How much do the electrons of W¹⁶⁺ repel?

The tungsten ion W¹⁶⁺ has 58 electrons and a fixed nucleus, with H = Σᵢ(−½∇ᵢ² − 74/rᵢ) + W (continuum, nonrelativistic, atomic units), where W sums 1/rᵢⱼ over 1653 pairs. Bound ⟨W⟩ and ⟨Σ1/rᵢ⟩ in an exact ground state, of energy E.

Bounds are rounded outwards (lower ones down, upper ones up). The gap and percentages come from the printed numbers.

The Hartree–Fock determinant [Kr] 4d¹⁰ 4f¹² ³H gives E ≤ −15199. So for any number t, a lower bound L on H + tW gives, in the ground state, t⟨W⟩ ≥ L − E ≥ L + 15199. Smearing the 58 electrons to Gaussians of width s lowers their repulsion, and their difference from a screening charge (charges q shaped like exp(−r²/a²)) has a positive Coulomb energy. Dropping that square gives Onsager's inequality W ≥ Σᵢu(rᵢ) − D, with u(r) = maxₛ[Σq erf(r/√(a² + s²))/r − 1/(√(2π)s)] and D = ΣΣqq′/√(π(a² + a′²)). That leaves independent electrons, whose lowest levels we add up. At t = 0, (q, a) = (1.7, 0.02), (6.1, 0.058), (16.2, 0.15), (33.6, 0.42) gives D ≤ 5249.31 (the unrounded sum of self-energies near 57.6, 256, 698, 1072 and cross terms near 191, 205, 153, 693, 545, 1377). At a few radii, with one term for each Gaussian and the smeared electron's self-energy last, adding the terms as rounded:

r | best s | u(r) | screened charge 74 − ru
0.01 | 0.014 | 74 + 114 + 121 + 90 − 28 = 371 | 70.3
0.02 | 0.016 | 62 + 110 + 120 + 90 − 25 = 357 | 66.9
0.05 | 0.025 | 33.1 + 89.9 + 116.0 + 89.7 − 16.0 = 312.7 | 58.4
0.1 | 0.040 | 17.0 + 58.3 + 103.3 + 88.2 − 10.0 = 256.8 | 48.3
0.2 | 0.066 | 8.5 + 30.5 + 74.2 + 83.0 − 6.0 = 190.2 | 36.0
0.5 | 0.15 | 3.40 + 12.20 + 32.37 + 59.62 − 2.66 = 104.93 | 21.5
1 | 0.36 | 1.70 + 6.10 + 16.20 + 33.24 − 1.11 = 56.13 | 17.9

Lower bounds on the filled levels of −½∇² − 74/r + u are 1s² −2381.44, 2s² −407.14, 2p⁶ −392.47, 3s² −104.77, 3p⁶ −97.66, 3d¹⁰ −84.04, 4s² −32.18, 4p⁶ −29.10, 4d¹⁰ −23.36, 4f¹² −15.67, so E ≥ −10228.48 − 5249.31 ≥ −15478. That gap, 279 or 1.8% of the upper bound's size, gets divided by t, so t can't be small, while a large t distorts the atom.

The ground state's kinetic energy is |E| (virial theorem), so rescaling it gives the sharper 2|E| − t⟨W⟩ ≤ 2√(|E||L|). As |E| − √(|E||L|) grows with |E| here, 15199 may stand for |E|. The table shows both versions.

t | L | ⟨W⟩, plain | ⟨W⟩, rescaled
−1 | −21562 | ≤ 6363 | ≤ 5809
−0.95 | −21205 | ≤ 6323 | ≤ 5797
−0.7 | −19499 | ≤ 6143 | ≤ 5761
−0.5 | −18234 | ≤ 6070 | ≤ 5794
−0.3 | −17059 | ≤ 6200 | ≤ 6022
−0.2 | −16507 | ≤ 6540 | ≤ 6406
−0.1 | −15980 | ≤ 7810 | ≤ 7713
0.1 | −15005 | ≥ 1940 | ≥ 1946
0.2 | −14568 | ≥ 3155 | ≥ 3188
0.3 | −14165 | ≥ 3446 | ≥ 3507
0.5 | −13469 | ≥ 3460 | ≥ 3564
0.7 | −12894 | ≥ 3292 | ≥ 3428
1 | −12168 | ≥ 3031 | ≥ 3199

At t = −0.7, with u and D multiplied by 0.3, (q, a) = (1.6, 0.019), (5.9, 0.054), (16, 0.13), (34.4, 0.28) gives 0.3D ≤ 2094.44 (the unrounded sum of self-energies near 16.1, 77.2, 236, 506 and cross terms near 55.8, 66.0, 66.4, 227, 241, 604) and, per electron, the lower bounds 1s² −2611.58, 2s² −584.76, 2p⁶ −579.55, 3s² −232.06, 3p⁶ −229.10, 3d¹⁰ −223.50, 4s² −120.78, 4p⁶ −119.14, 4d¹⁰ −116.08, 4f¹² −111.94, so H + tW ≥ −17404.18 − 2094.44 ≥ −19499. Hence ⟨W⟩ ≤ 2(15199 − √(15199 × 19499))/(−0.7) ≤ 5761.

At t = 0.5, with u and D multiplied by 1.5, (q, a) = (5.4, 0.036), (18.9, 0.15), (22.8, 0.55), (9.2, 4.9) gives 1.5D ≤ 5412.20 (the unrounded sum of self-energies near 485, 1425, 566, 10.3 and cross terms near 1120, 378, 17.2, 1279, 60.0, 72.0) and, per electron, the lower bounds 1s² −2281.14, 2s² −338.51, 2p⁶ −318.02, 3s² −64.16, 3p⁶ −55.42, 3d¹⁰ −38.99, 4s² −8.58, 4p⁶ −5.63, 4d¹⁰ −0.73, 12 at the edge of the continuum −0.01, so H + tW ≥ −8056.52 − 5412.20 ≥ −13469. Hence ⟨W⟩ ≥ 2(15199 − √(15199 × 13469))/0.5 ≥ 3564.

So 3564 ≤ ⟨W⟩ ≤ 5761, around the determinant's 5053. The width is 43% of that value and 7.9 times the energy gap, and rescaling removed 16% of the plain interval. The virial theorem also gives 74⟨Σ1/rᵢ⟩ = ⟨W⟩ + 2|E|, so ⟨Σ1/rᵢ⟩ is between (3564 + 30398)/74 ≥ 458 and (5761 + 30956)/74 ≤ 497. The determinant has 2 × 73.5 + 2 × 17.2 + 6 × 17.3 + 2 × 6.6 + 6 × 6.6 + 10 × 6.5 + 2 × 2.9 + 6 × 2.8 + 10 × 2.6 + 12 × 2.3 ≈ 479, subshell by subshell. The ratio of repulsion to nuclear attraction, ⟨W⟩/(⟨W⟩ + 2|E|), lies between 0.103 and 0.160.